Local energies for a lattice exciton on a sawtooth ring of three triangles

The bonds ⟨ij⟩ are 1–2, 1–3, 1–5, 1–6, 2–3, 3–4, 3–5, 4–5, 5–6. An electron hops with amplitude −t and a hole with −t′. They have energy U on the same site and V on bonded sites. Enclose the lowest eigenvalue E₀ for
  (a) t = 1; t′ = 1; U = −3; V = −2
  (b) t = 2; t′ = 1; U = −6; V = −1
  (c) t = 1; t′ = 1; U = −2; V = 0

Bounds are rounded outwards (lower ones down, upper ones up). Percentages come from the rounded numbers as printed.

(a) Let ψ depend on the particles' sites, in the order named. No off-diagonal element is positive, so by Perron–Frobenius some ground state is nonnegative and has every symmetry. Up to the site permutations (1 3 5)(2 4 6) and (1 3)(4 6), the amplitudes (with their weights) are ψ₁ on [1,1] (3), ψ₂ on [1,2] (6), ψ₃ on [1,3] (6), ψ₄ on [1,4] (3), ψ₅ on [2,1] (6), ψ₆ on [2,2] (3), ψ₇ on [2,4] (6), ψ₈ on [2,5] (3). The weight w counts the configurations that share an amplitude. H is symmetric for the squared norm Σ wψ², and ⟨H⟩ = Σ wψ(Hψ)/Σ wψ². On the amplitudes, H acts as
  (Hψ)₁ = −3ψ₁ − 2ψ₂ − 4ψ₃ − 2ψ₅
  (Hψ)₂ = −ψ₁ − 3ψ₂ − ψ₃ − ψ₄ − ψ₆ − ψ₇
  (Hψ)₃ = −2ψ₁ − ψ₂ − 4ψ₃ − ψ₄ − ψ₅ − ψ₈
  (Hψ)₄ = −2ψ₂ − 2ψ₃ − 2ψ₇
  (Hψ)₅ = −ψ₁ − ψ₃ − 3ψ₅ − ψ₆ − ψ₇ − ψ₈
  (Hψ)₆ = −2ψ₂ − 2ψ₅ − 3ψ₆
  (Hψ)₇ = −ψ₂ − ψ₄ − ψ₅ − ψ₈
  (Hψ)₈ = −2ψ₃ − 2ψ₅ − 2ψ₇
The row sums are −11, −8, −10, −6, −8, −7, −4, −6, so E₀ ≥ −11 (Gershgorin).

For any positive ψ, the lowest level is a weighted average of the entry-by-entry ratios Hψ/ψ, as the overlap of ψ with that nonnegative ground state shows. So the least ratio is a lower bound (Barta), while ⟨H⟩ is an upper bound. ψ = (5, 3, 4, 2, 3, 2, 2, 2) gives Hψ = (−43, −24, −36, −18, −24, −18, −10, −18), with ratios −8.6, −8, −9, −9, −8, −9, −5, −9. The least gives E₀ ≥ −9, and ⟨H⟩ = (−645 − 432 − 864 − 108 − 432 − 108 − 120 − 108)/(75 + 54 + 96 + 12 + 54 + 12 + 24 + 12) = −939/113 ≤ −8.3097.

ψ = (13, 7, 11, 5, 7, 6, 3, 5) gives Hψ = (−111, −59, −94, −42, −59, −46, −24, −42), with ratios of about −8.54, −8.43, −8.55, −8.4, −8.43, −7.67, −8, −8.4. The least gives E₀ ≥ −94/11 ≥ −8.5455, and ⟨H⟩ = (−4329 − 2478 − 6204 − 630 − 2478 − 828 − 432 − 630)/(507 + 294 + 726 + 75 + 294 + 108 + 54 + 75) = −667/79 ≤ −8.4430.

Hence −8.5455 ≤ E₀ ≤ −8.4430, a gap of 1.9% of the trial energy's depth below the best unsymmetrized configuration (at −3). Numerically (uncertified) E₀ ≈ −8.4517, so the lower bound has 92% of the slack.

(b) Now
  (Hψ)₁ = −6ψ₁ − 2ψ₂ − 6ψ₃ − 4ψ₅
  (Hψ)₂ = −ψ₁ − 3ψ₂ − ψ₃ − 2ψ₄ − 2ψ₆ − 2ψ₇
  (Hψ)₃ = −3ψ₁ − ψ₂ − 4ψ₃ − ψ₄ − 2ψ₅ − 2ψ₈
  (Hψ)₄ = −4ψ₂ − 2ψ₃ − 4ψ₇
  (Hψ)₅ = −2ψ₁ − 2ψ₃ − 2ψ₅ − ψ₆ − ψ₇ − ψ₈
  (Hψ)₆ = −4ψ₂ − 2ψ₅ − 6ψ₆
  (Hψ)₇ = −2ψ₂ − 2ψ₄ − ψ₅ − ψ₈
  (Hψ)₈ = −4ψ₃ − 2ψ₅ − 2ψ₇
The row sums are −18, −11, −13, −10, −9, −12, −6, −8, so E₀ ≥ −18.

ψ = (5, 2, 3, 2, 2, 2, 1, 2) gives Hψ = (−60, −24, −39, −18, −25, −24, −12, −18), with ratios −12, −12, −13, −9, −12.5, −12, −12, −9. The least gives E₀ ≥ −13, and ⟨H⟩ = (−900 − 288 − 702 − 108 − 300 − 144 − 72 − 108)/(75 + 24 + 54 + 12 + 24 + 12 + 6 + 12) = −874/73 ≤ −11.9726.

ψ = (19, 7, 12, 6, 8, 7, 4, 6) gives Hψ = (−232, −86, −146, −68, −95, −86, −40, −72), with ratios of about −12.21, −12.29, −12.17, −11.33, −11.875, −12.29, −10, −12. The least gives E₀ ≥ −86/7 ≥ −12.2858, and ⟨H⟩ = (−13224 − 3612 − 10512 − 1224 − 4560 − 1806 − 960 − 1296)/(1083 + 294 + 864 + 108 + 384 + 147 + 96 + 108) = −6199/514 ≤ −12.0603.

Hence −12.2858 ≤ E₀ ≤ −12.0603, a gap of 3.7% of the trial energy's depth below the best unsymmetrized configuration (at −6). Numerically E₀ ≈ −12.0784, so the lower bound has 92% of the slack.

(c) Now
  (Hψ)₁ = −2ψ₁ − 2ψ₂ − 4ψ₃ − 2ψ₅
  (Hψ)₂ = −ψ₁ − ψ₂ − ψ₃ − ψ₄ − ψ₆ − ψ₇
  (Hψ)₃ = −2ψ₁ − ψ₂ − 2ψ₃ − ψ₄ − ψ₅ − ψ₈
  (Hψ)₄ = −2ψ₂ − 2ψ₃ − 2ψ₇
  (Hψ)₅ = −ψ₁ − ψ₃ − ψ₅ − ψ₆ − ψ₇ − ψ₈
  (Hψ)₆ = −2ψ₂ − 2ψ₅ − 2ψ₆
  (Hψ)₇ = −ψ₂ − ψ₄ − ψ₅ − ψ₈
  (Hψ)₈ = −2ψ₃ − 2ψ₅ − 2ψ₇
The row sums are −10, −6, −8, −6, −6, −6, −4, −6, so E₀ ≥ −10.

ψ = (6, 3, 5, 3, 3, 3, 2, 3) gives Hψ = (−44, −22, −34, −20, −22, −18, −12, −20), with ratios of about −7.33, −7.33, −6.8, −6.67, −7.33, −6, −6, −6.67. The least gives E₀ ≥ −22/3 ≥ −7.3334, and ⟨H⟩ = (−792 − 396 − 1020 − 180 − 396 − 162 − 144 − 180)/(108 + 54 + 150 + 27 + 54 + 27 + 24 + 27) = −1090/157 ≤ −6.9426.

ψ = (18, 9, 14, 8, 9, 8, 5, 8) gives Hψ = (−128, −62, −98, −56, −62, −52, −34, −56), with ratios of about −7.11, −6.89, −7, −7, −6.89, −6.5, −6.8, −7. The least gives E₀ ≥ −64/9 ≥ −7.1112, and ⟨H⟩ = (−6912 − 3348 − 8232 − 1344 − 3348 − 1248 − 1020 − 1344)/(972 + 486 + 1176 + 192 + 486 + 192 + 150 + 192) = −4466/641 ≤ −6.9672.

Hence −7.1112 ≤ E₀ ≤ −6.9672, a gap of 2.9% of the trial energy's depth below the best unsymmetrized configuration (at −2). Numerically E₀ ≈ −6.9717, so the lower bound has 97% of the slack.